Ising trimerized chain, with J₁, J₂, J₃ and h

Each cell of an infinite trimerized chain has spins a, b and c, each ±1. A prime marks a spin of the previous cell. The energy is the sum over cells of w = J₁(ab + bc) + J₂ac′ + J₃(ab′ + bc′) − h(a + b + c). Bound the least energy per cell, E₀, over all sequences, for (J₁, J₂, J₃, h) = (1, 4, −5, 1), (3, 5, 2, 7) and (−5, −1, 2, 2).

A sequence is a walk v → v′ on 8 states, the last cell, and w(x) is the cost of appending x. For any function u, u(v′) − u(v) telescopes, so E₀ ≥ min [w + u(v′) − u(v)] over all steps. Any cycle's mean cost is an upper bound, and the best u reaches the minimum mean cycle.

For (1, 4, −5, 1), no step is cheaper than appending +−+ to ++−, so E₀ ≥ −2 − 4 − 10 − 1 = −17. Let fₖ(v) = min [w + fₖ₋₁(v′)], with f₀ = 0, be the least cost of k steps from v.

v | w(+++) | w(++−) | w(+−+) | w(+−−) | w(−++) | w(−+−) | w(−−+) | w(−−−) | f₁ | f₂ | f₃ | f₄
+++ | −7 | −7 | 1 | 5 | −5 | −5 | 7 | 11 | −7 | −24 | −39 | −56
++− | −5 | −5 | −17 | −13 | 13 | 13 | 5 | 9 | −17 | −32 | −49 | −64
+−+ | 3 | 3 | 11 | 15 | −15 | −15 | −3 | 1 | −15 | −32 | −47 | −64
+−− | 5 | 5 | −7 | −3 | 3 | 3 | −5 | −1 | −7 | −22 | −39 | −54
−++ | −7 | −7 | 1 | 5 | −5 | −5 | 7 | 11 | −7 | −24 | −39 | −56
−+− | −5 | −5 | −17 | −13 | 13 | 13 | 5 | 9 | −17 | −32 | −49 | −64
−−+ | 3 | 3 | 11 | 15 | −15 | −15 | −3 | 1 | −15 | −32 | −47 | −64
−−− | 5 | 5 | −7 | −3 | 3 | 3 | −5 | −1 | −7 | −22 | −39 | −54

Cutting the walk into free pieces of k steps gives E₀ ≥ min fₖ/k = −17, −16, −49/3, −16. Karp's algorithm finds the cycle (+−+ −+−), which gives E₀ ≤ −16, leaving gaps of 3.4%, 0, 1.1%, 0. Gaps are relative to the full range of the energy per cell, from the minimum to the maximum mean cycle, 29. Take u = min [fₖ + 16k] over k = 0 to 4. Then no excess Δ = w + u(v′) − u(v) + 16 is negative:

v | u | Δ(+++) | Δ(++−) | Δ(+−+) | Δ(+−−) | Δ(−++) | Δ(−+−) | Δ(−−+) | Δ(−−−)
+++ | 0 | 9 | 8 | 17 | 21 | 11 | 10 | 23 | 27
++− | −1 | 12 | 11 | 0 | 4 | 30 | 29 | 22 | 26
+−+ | 0 | 19 | 18 | 27 | 31 | 1 | 0 | 13 | 17
+−− | 0 | 21 | 20 | 9 | 13 | 19 | 18 | 11 | 15
−++ | 0 | 9 | 8 | 17 | 21 | 11 | 10 | 23 | 27
−+− | −1 | 12 | 11 | 0 | 4 | 30 | 29 | 22 | 26
−−+ | 0 | 19 | 18 | 27 | 31 | 1 | 0 | 13 | 17
−−− | 0 | 21 | 20 | 9 | 13 | 19 | 18 | 11 | 15

Δ vanishes along −+− → +−+ → −+−, which repeats (+−+ −+−), so E₀ = 2J₃ − 2J₁ − J₂ = −16. No other cycle ties. A cheapest fault, …(+−+ −+−) +−+ −++ ++− +−+ −+− (+−+ −+−)…, pays 1 on +−+ → −++ and 8 on −++ → ++−, or 9 in all. Now vary h ≥ 0 alone. As E₀ is concave, certificates at the crossings and limits (not shown) prove the whole table.

a ground state | E₀ | range
(+−+ −+−) | −16 | 0 ≤ h ≤ 4
(+++) | −4 − 3h | h ≥ 4

For (3, 5, 2, 7), no step is cheaper than appending +++ to +−−, so E₀ ≥ 6 − 5 − 4 − 21 = −24.

v | w(+++) | w(++−) | w(+−+) | w(+−−) | w(−++) | w(−+−) | w(−−+) | w(−−−) | f₁ | f₂ | f₃ | f₄
+++ | −6 | 2 | −8 | 12 | −12 | −4 | −2 | 18 | −12 | −24 | −36 | −48
++− | −20 | −12 | −14 | 6 | −6 | 2 | 12 | 32 | −20 | −32 | −44 | −56
+−+ | −10 | −2 | −12 | 8 | −8 | 0 | 2 | 22 | −12 | −24 | −36 | −48
+−− | −24 | −16 | −18 | 2 | −2 | 6 | 16 | 36 | −24 | −36 | −48 | −60
−++ | −6 | 2 | −8 | 12 | −12 | −4 | −2 | 18 | −12 | −24 | −36 | −48
−+− | −20 | −12 | −14 | 6 | −6 | 2 | 12 | 32 | −20 | −32 | −44 | −56
−−+ | −10 | −2 | −12 | 8 | −8 | 0 | 2 | 22 | −12 | −24 | −36 | −48
−−− | −24 | −16 | −18 | 2 | −2 | 6 | 16 | 36 | −24 | −36 | −48 | −60

So E₀ ≥ min fₖ/k = −24, −18, −16, −15. Karp's algorithm finds the cycle (++−), which gives E₀ ≤ −12, leaving gaps of 25%, 13%, 8.3%, 6.3%. Gaps are relative to the full range, 48. Take u = min [fₖ + 12k] over k = 0 to 4. Then no excess Δ = w + u(v′) − u(v) + 12 is negative:

v | u | Δ(+++) | Δ(++−) | Δ(+−+) | Δ(+−−) | Δ(−++) | Δ(−+−) | Δ(−−+) | Δ(−−−)
+++ | 0 | 6 | 6 | 4 | 12 | 0 | 0 | 10 | 18
++− | −8 | 0 | 0 | 6 | 14 | 14 | 14 | 32 | 40
+−+ | 0 | 2 | 2 | 0 | 8 | 4 | 4 | 14 | 22
+−− | −12 | 0 | 0 | 6 | 14 | 22 | 22 | 40 | 48
−++ | 0 | 6 | 6 | 4 | 12 | 0 | 0 | 10 | 18
−+− | −8 | 0 | 0 | 6 | 14 | 14 | 14 | 32 | 40
−−+ | 0 | 2 | 2 | 0 | 8 | 4 | 4 | 14 | 22
−−− | −12 | 0 | 0 | 6 | 14 | 22 | 22 | 40 | 48

Δ vanishes along ++− → ++−, which repeats (++−), so E₀ = −J₂ − h = −12. Other cycles, such as (+−+), (−++), (+++ −+−) and (+++ −++ −+−), have no excess either. In all, 9 steps on 5 states lie on such cycles. The largest eigenvalue of their adjacency matrix is 2, whose logarithm, 0.693, is the residual entropy per cell. Now vary h ≥ 0 alone.

a ground state | E₀ | range
(+−+ −+−) | −7 | 0 ≤ h ≤ 2
(++−) | −5 − h | 2 ≤ h ≤ 10
(+++) | 15 − 3h | h ≥ 10

For (−5, −1, 2, 2), no step is cheaper than appending +++ to +−−, so E₀ ≥ −10 + 1 − 4 − 6 = −19.

v | w(+++) | w(++−) | w(+−+) | w(+−−) | w(−++) | w(−+−) | w(−−+) | w(−−−) | f₁ | f₂ | f₃ | f₄
+++ | −13 | 1 | 7 | 1 | −1 | 13 | −1 | −7 | −13 | −26 | −39 | −52
++− | −15 | −1 | 13 | 7 | −7 | 7 | 1 | −5 | −15 | −28 | −41 | −54
+−+ | −17 | −3 | 3 | −3 | 3 | 17 | 3 | −3 | −17 | −30 | −43 | −56
+−− | −19 | −5 | 9 | 3 | −3 | 11 | 5 | −1 | −19 | −32 | −45 | −58
−++ | −13 | 1 | 7 | 1 | −1 | 13 | −1 | −7 | −13 | −26 | −39 | −52
−+− | −15 | −1 | 13 | 7 | −7 | 7 | 1 | −5 | −15 | −28 | −41 | −54
−−+ | −17 | −3 | 3 | −3 | 3 | 17 | 3 | −3 | −17 | −30 | −43 | −56
−−− | −19 | −5 | 9 | 3 | −3 | 11 | 5 | −1 | −19 | −32 | −45 | −58

So E₀ ≥ min fₖ/k = −19, −16, −15, −29/2. Karp's algorithm finds the cycle (+++), which gives E₀ ≤ −13, leaving gaps of 21%, 11%, 7.1%, 5.4%. Gaps are relative to the full range, 28. Take u = min [fₖ + 13k] over k = 0 to 4. Then no excess Δ = w + u(v′) − u(v) + 13 is negative:

v | u | Δ(+++) | Δ(++−) | Δ(+−+) | Δ(+−−) | Δ(−++) | Δ(−+−) | Δ(−−+) | Δ(−−−)
+++ | 0 | 0 | 12 | 16 | 8 | 12 | 24 | 8 | 0
++− | −2 | 0 | 12 | 24 | 16 | 8 | 20 | 12 | 4
+−+ | −4 | 0 | 12 | 16 | 8 | 20 | 32 | 16 | 8
+−− | −6 | 0 | 12 | 24 | 16 | 16 | 28 | 20 | 12
−++ | 0 | 0 | 12 | 16 | 8 | 12 | 24 | 8 | 0
−+− | −2 | 0 | 12 | 24 | 16 | 8 | 20 | 12 | 4
−−+ | −4 | 0 | 12 | 16 | 8 | 20 | 32 | 16 | 8
−−− | −6 | 0 | 12 | 24 | 16 | 16 | 28 | 20 | 12

Δ vanishes along +++ → +++, which repeats (+++), so E₀ = 2J₁ + J₂ + 2J₃ − 3h = −13. Other cycles, such as (+++ −−−), have no excess either. In all, 3 steps on 2 states lie on such cycles. The largest eigenvalue of their adjacency matrix is the root 1.6180 of x² − x − 1, whose logarithm, 0.481, is the residual entropy per cell. Now vary h ≥ 0 alone.

a ground state | E₀ | range
(+++ −−−) | −13 | 0 ≤ h ≤ 2
(+++) | −7 − 3h | h ≥ 2